The magnetization curve of a spin-(½, 1, ½, 3/2) Heisenberg strip with four sites, one triangle and one pendant spin per cell

Each cell n ∈ ℤ has spins aₙ, bₙ, cₙ and dₙ of lengths ½, 1, ½ and 3/2 (ħ = 1), and

H = H₀ − h Sᶻ_total, with H₀ = Σₙ [aₙ·bₙ + aₙ·cₙ + aₙ·aₙ₊₁ + bₙ·cₙ + cₙ·dₙ].

Bound M, the ground state's Sᶻ per cell, for h ≥ 0.

Bounds on energies, M and h are rounded outwards (lower ones down, upper ones up). Widths come from the printed bounds.

Let e(h) be the ground-state energy per cell. At h = 3.3, the translates of

K = a₁·b₁ + a₁·c₁ + a₁·a₂ + b₁·c₁ + c₁·d₁ − 2.75 aᶻ₁ − 0.55 aᶻ₂ − 3.3 bᶻ₁ − 3.3 cᶻ₁ − 3.3 dᶻ₁

add up to H. The lowest sectors of K begin at −7.209 for total Sᶻ = 1 (19 states), −9.596 for 2 (12), −9.685 for 3 (5) and −9.3 for 4 (1). So e(3.3) ≥ −9.685.

Below, L ≤ e comes in the same way from clusters of up to nine spins, with optimized weights. These are separate certificates, which are not printed, and L(3.3) = −9.592 improves on the bound from K. A matrix-product state with ⟨H₀⟩ ≤ ε and magnetization m (both rounded safely) gives e ≤ U = ε − hm, rounded up. Reversing all spins shows that M ≥ 0 for h > 0. A ground state at h is a trial state at h′, so (h′ − h)M ≤ U(h) − L(h′), and the best h′ on each side gives the last column. A cluster certificate proves M = 3.5 for h > 3.890.

h | ε | m | U | L | proved M
0 | −2.6415 | 0.0002 | −2.6415 | −2.682 | within ±1.54
0.3 | −2.5846 | 1.5238 | −3.0417 | −3.102 | 1.19 to 1.93
0.6 | −2.4543 | 1.8384 | −3.5573 | −3.632 | 1.51 to 2.06
0.9 | −2.3674 | 1.957 | −4.1287 | −4.195 | 1.71 to 2.15
1.2 | −2.2973 | 2.0243 | −4.7264 | −4.791 | 1.82 to 2.20
1.5 | −2.2185 | 2.0827 | −5.3425 | −5.413 | 1.91 to 2.24
1.8 | −2.1127 | 2.1466 | −5.9765 | −6.057 | 1.97 to 2.31
2.1 | −1.9484 | 2.2305 | −6.6324 | −6.707 | 2.04 to 2.41
2.4 | −1.579 | 2.3928 | −7.3217 | −7.357 | 2.12 to 2.52
2.7 | −1.3182 | 2.5 | −8.0682 | −8.0769 | 2.37 to 2.54
3 | −1.3182 | 2.5 | −8.8182 | −8.829 | 2.47 to 2.58
3.3 | −1.3182 | 2.5 | −9.5682 | −9.592 | 2.48 to 2.98
3.6 | 0.9547 | 3.1565 | −10.4087 | −10.46 | 2.72 to 3.31
3.9 | 2.25 | 3.5 | −11.4 | −11.4 | 3.5

The trial energy −1.3182 − 2.5h exceeds L(2.7) by at most 0.0087 and L(3.3) by at most 0.0238, so 2.5 − 0.0087/(h − 2.7) ≤ M ≤ 2.5 + 0.0238/(3.3 − h) in between. For 2.85 ≤ h ≤ 3.15, this keeps M within 2.44 to 2.66, where 5/2 is 5/7 of saturation. The trial state at h = 2.7 has, averaged over n, ⟨aᶻₙ⟩ = 0.374, ⟨bᶻₙ⟩ = 0.975, ⟨cᶻₙ⟩ = −0.285, ⟨dᶻₙ⟩ = 1.436, ⟨aₙ·bₙ⟩ = 0.428, ⟨aₙ·cₙ⟩ = −0.480, ⟨aₙ·aₙ₊₁⟩ = 0.073, ⟨bₙ·cₙ⟩ = −0.491 and ⟨cₙ·dₙ⟩ = −0.847.

At h = 3, the rows 2.7 and 3.3 give (−8.0769 + 8.8182)/0.3 ≤ M ≤ (−8.8182 + 9.592)/0.3. That interval depends on the cluster (a run of sites in the order a₁, b₁, c₁, d₁, a₂, …) as follows. The row a₁…a₂ beats the −9.685 of K on the same cluster, because K has simple weights in place of the optimal ones.

best of up to three clusters of each length, by the sum of both L | L(2.7) | L(3.3) | M(3) | width, as a part of saturation | time
a₁…a₂ | −8.11 | −9.683 | 2.36 to 2.89 | 15% | 0.06 s
a₁…b₂ | −8.11 | −9.682 | 2.36 to 2.88 | 15% | 0.1 s
a₁…c₂ | −8.11 | −9.61 | 2.36 to 2.64 | 8.0% | 0.2 s
a₁…d₂ | −8.108 | −9.608 | 2.36 to 2.64 | 8.0% | 0.3 s
first table (up to 9 spins) | −8.0769 | −9.592 | 2.47 to 2.58 | 3.1% | 1 s

The rounded table can't prove an exactly flat plateau, but it limits how wide one can be. A state of magnetization M has ⟨H₀⟩ ≥ L + hM for every row of the first table. To be a ground state it must lie at or below every trial energy, which is possible only between the fields listed here for chosen values of M.

M | ⟨H₀⟩ ≥ | lowest h | highest h
1/2 | −2.682 | 0 | (−2.5846 + 2.682)/(1.5238 − 0.5) ≤ 0.10
3/2 | −2.652 | 0 | (−2.4543 + 2.652)/(1.8384 − 1.5) ≤ 0.59
5/2 | −1.3269 | (−1.3269 + 1.579)/(2.5 − 2.3928) ≥ 2.35 | (0.9547 + 1.3269)/(3.1565 − 2.5) ≤ 3.48